Spin-polarized electrons in the n = 1 Landau level at ν = 2/5 with Thomas–Fermi repulsion: bounds in the thermodynamic limit

Spin-polarized electrons are restricted to the n = 1 Landau level of the infinite plane, at filling ν = 2/5. In units of the magnetic length ℓ and e²/ℓ, the potential's Fourier transform is 2πf(q)/q with f = q/(1/2 + q), the level's form factor is F(q) exp(−q²/4) with F = 1 − (1/2) q², and a uniform background cancels the q = 0 term. Bound e, the least energy per particle of a translation-invariant state.

Bounds are rounded outwards (lower ones down, upper ones up). Gaps come from the printed numbers.

A full level has the exchange energy −X, with X = ½∫ f F² exp(−q²/2) dq ≈ 0.24526 (rounded up), and uniform Hartree–Fock has e₀ = −νX ≈ −0.0981. Fourier components b_G of the local filling add Σ b_G² U(G)/(2ν), where U is the direct minus the exchange potential. These periodic states (the crystals are triangular), averaged over translations, bound e from above. Each shows its first shells with |b_G| > 0.002, with U at the unrounded G, and r collects the other shells and the rounding.
Stripes of wave number 1.25, G ≈ 1.25, 2.50, 3.75: e₀ + (5/4)·[2·0.303²·(−0.153) + 2·0.094²·(−0.102) + 2·0.062²·(−0.064) + r] ≤ −0.136, with r ≈ −0.0003.
Electron crystal, G ≈ 1.70, 2.95, 3.41: e₀ + (5/4)·[6·0.193²·(−0.126) + 6·0.048²·(−0.097) + 6·0.018²·(−0.079) + r] ≤ −0.135, with r ≈ −6×10⁻⁵.
Two-electron bubbles, G ≈ 1.20, 2.09, 2.41: e₀ + (5/4)·[6·0.177²·(−0.151) + 6·0.012²·(−0.105) + 6·0.042²·(−0.102) + r] ≤ −0.1392, with r ≈ −0.00335.
Three-electron bubbles, G ≈ 0.98, 1.70, 1.97: e₀ + (5/4)·[6·0.174²·(−0.112) + 6·0.019²·(−0.126) + 6·0.047²·(−0.109) + r] ≤ −0.129, with r ≈ −0.003.

The pair projector on relative angular momentum m has the Fourier transform 4π L_m(q²) exp(−q²/2), with Laguerre's L_m. A positive-definite interaction costs at least its Hartree energy less its self-energy, which for that projector is ν − (−1)^m per particle. Pairs with even m don't occur, so their energies can be changed freely, and the others can be lowered. So add any pair energies w_m with w_m ≤ 0 for odd m and P(q) = f F² + 2q Σ w_m L_m(q²) ≥ 0 for q ≥ 0. Then e ≥ −X − (3/5) Σ_even w_m + (7/5) Σ_odd w_m.
With w₀, …, w₄ = −0.0824, 0, −0.0805, −0.0088, 0.0001, Σ w_m L_m(x) = −0.1716 + 0.187 x − 0.1063 x²/2! + 0.0084 x³/3! + 0.0001 x⁴/4!, at x = q². An exact root count shows P ≥ 0, with local minima of 0.00011 at q ≈ 1.50 and 0.025 at q ≈ 3.01. So e ≥ −0.24526 + (−3/5)·(−0.1628) + (7/5)·(−0.0088) ≥ −0.1599.

The table gives the best such bound, with w_m to six places, as more m are used, so its rows are separate certificates that can beat the more coarsely rounded working above. It also describes the dual optimum (uncertified): the rings where P = 0, which carry all its structure factor, and its pairs per particle in each channel, which would be 4/5 without correlations.
m ≤ | e ≥ | gap | first rings, q | pairs, m = 1, 3, … | time
0 | −0.2453 | 258% | – | – | 60 ms
2 | −0.2453 | 258% | – | – | 0.1 s
4 | −0.1597 | 50% | 1.50, 3.05 | 0.33, 0 | 0.3 s
6 | −0.1595 | 49% | 1.55, 3.10 | 0.27, 0, 3.13 | 0.3 s
8 | −0.1595 | 49% | 1.55, 3.10 | 0.27, 0, 3.13, 0.57 | 0.3 s
12 | −0.1592 | 49% | 1.51, 2.85, 3.33 | 0.31, 0, 2.69, 0.67 | 0.2 s
20 | −0.1591 | 48% | 1.50, 2.83, 3.36 | 0.32, 0, 2.59, 0.79 | 0.6 s
32 | −0.1591 | 48% | 1.50, 2.79, 3.16 | 0.32, 0, 2.56, 0.83 | 1 s
So −0.1591 ≤ e ≤ −0.1392, with the lower bound from the row m ≤ 20, whose own certificate isn't printed. Gaps are shares of e₀ − (−0.1392) = 0.0411, and include the trial state's error.

Other fillings, with m ≤ 20:
ν | e ≥ | e ≤ | best state tried
1/6 | −0.0993 | −0.0944 | electron crystal
1/4 | −0.1283 | −0.1146 | electron crystal
1/3 | −0.1472 | −0.1265 | electron crystal
1/2 | −0.1760 | −0.1561 | two-electron bubbles